Smearing bounds for a quantum plasma of two species

Point charges Z fill space on a rigid background of charge density −3/(4πr_s³), with Coulomb forces, in Hartree units. We bound the ground-state energy per particle, ε, at r_s = 0.05, 0.4, 3 and 4.

Species | Fixed share | Z | Mass | Statistics
A | 0.3 | 1 | 1 | Fermi, two flavours
B | 0.7 | 5 | 5 | Fermi, two flavours

Bounds are rounded outwards (lower ones down, upper ones up) unless marked ≈ or "about", and each species' trial energy is rounded up. Gaps come from the printed numbers.

Following Lieb and Narnhofer, smear each charge over a radius R, with a share Q(y) of it within yR. By Newton's theorem that lowers the repulsion, and with the self-energies Z²α/R added the electrostatic energy is positive. Here α = (1 + ∫₀¹Q²/y² dy)/2. The background costs ZβR²/(2r_s³) more, with β = ∫₀¹y² dQ. The best R = r_s∛(Zα/β) bounds the potential energy by −cZ^(5/3)/r_s, where c = (3/2)∛(α²β).

(a) The density ∝ (1 + 2y²)(1 − y²)/y² has Q = (15/14)y + (5/14)y³ − (3/7)y⁵, so Q²/y² = 225/196 + (75/98)y² − (155/196)y⁴ − (15/49)y⁶ + (9/49)y⁸. Then 2α = 1 + 225/196 + 25/98 − 31/196 − 15/343 + 1/49 = 762/343, and β = 5/14 + 3/14 − 15/49 = 13/49. So ∛(α/β) = 1.612 and c ≤ 1.0338.

(b) The density ∝ (1 + y³)(1 − y⁴) has Q = (35/27)y³ + (35/54)y⁶ − (5/9)y⁷ − (7/18)y¹⁰, so Q²/y² = (1225/729)y⁴ + (1225/729)y⁷ − (350/243)y⁸ + (1225/2916)y¹⁰ − (140/81)y¹¹ + (25/81)y¹² − (245/486)y¹⁴ + (35/81)y¹⁵ + (49/324)y¹⁸. Then 2α = 1 + 245/729 + 1225/5832 − 350/2187 + 1225/32076 − 35/243 + 25/1053 − 49/1458 + 35/1296 + 49/6156 = 124103483/95073264, and β = 7/9 + 35/72 − 35/81 − 35/108 = 329/648. So ∛(α/β) = 1.087 and c ≤ 0.9004.

(c) The density ∝ y(1 + 4y³)(1 − y³) has Q = (35/39)y⁴ + (20/13)y⁷ − (56/39)y¹⁰, so Q²/y² = (1225/1521)y⁶ + (1400/507)y⁹ − (320/1521)y¹² − (2240/507)y¹⁵ + (3136/1521)y¹⁸. Then 2α = 1 + 175/1521 + 140/507 − 320/19773 − 140/507 + 3136/28899 = 50400/41743, and β = 70/117 + 140/117 − 140/117 = 70/117. So ∛(α/β) = 1.003 and c ≤ 0.9029.

The uniform ball has α = β = 3/5 and c = 9/10, the best of these. Here ⟨Z^(5/3)⟩ = 0.3 + 0.7 × 14.620 = 10.534, which one radius for all would raise to ∛(⟨Z²⟩²⟨Z⟩) = ∛(17.8² × 3.8) = 10.638. Ideal Fermi seas bound the kinetic energy by (0.3 × 0.20335 + 0.7 × 0.071546)/r_s² ≈ 0.11109/r_s². From above, fermions take the best of a Fermi sea, a polarized one and a polarized determinant of Gaussians on a bcc lattice. The species are either mixed but independent, or apart in neutral domains, and the table has each one's energy per particle.

r_s | 0.05 | 0.4 | 3 | 4
ε ≥, uniform balls of one radius | −147.1 | −23.25 | −3.180 | −2.387
ε ≥, (a) | −173.4 | −26.54 | −3.618 | −2.716
ε ≥, (b) | −145.3 | −23.02 | −3.150 | −2.365
ε ≥, (c) | −145.8 | −23.09 | −3.159 | −2.371
ε ≥, uniform balls with R ∝ ∛Z | −145.2 | −23.01 | −3.148 | −2.364
A mixed | 77.5 (sea) | 0.78 (sea) | −0.046 (polarized) | −0.043 (crystal)
B mixed | −127.2 (crystal) | −26.17 (crystal) | −3.970 (crystal) | −3.005 (crystal)
ε ≤, mixed | −65.7 | −18.08 | −2.792 | −2.116
A apart | 432.9 (sea) | 5.77 (sea) | −0.029 (sea) | −0.045 (sea)
B apart | −128.9 (crystal) | −26.81 (crystal) | −4.076 (crystal) | −3.086 (crystal)
ε ≤, apart | 39.7 | −17.03 | −2.861 | −2.173
best gap/(0.9⟨Z^(5/3)⟩/r_s) | 42% | 21% | 9.1% | 8.1%

With each species in its own neutral domain, the kinetic bound becomes about 0.38439/r_s², so ε ≥ −35.9 at r_s = 0.05. That exceeds the upper bound, so there they don't separate in that way.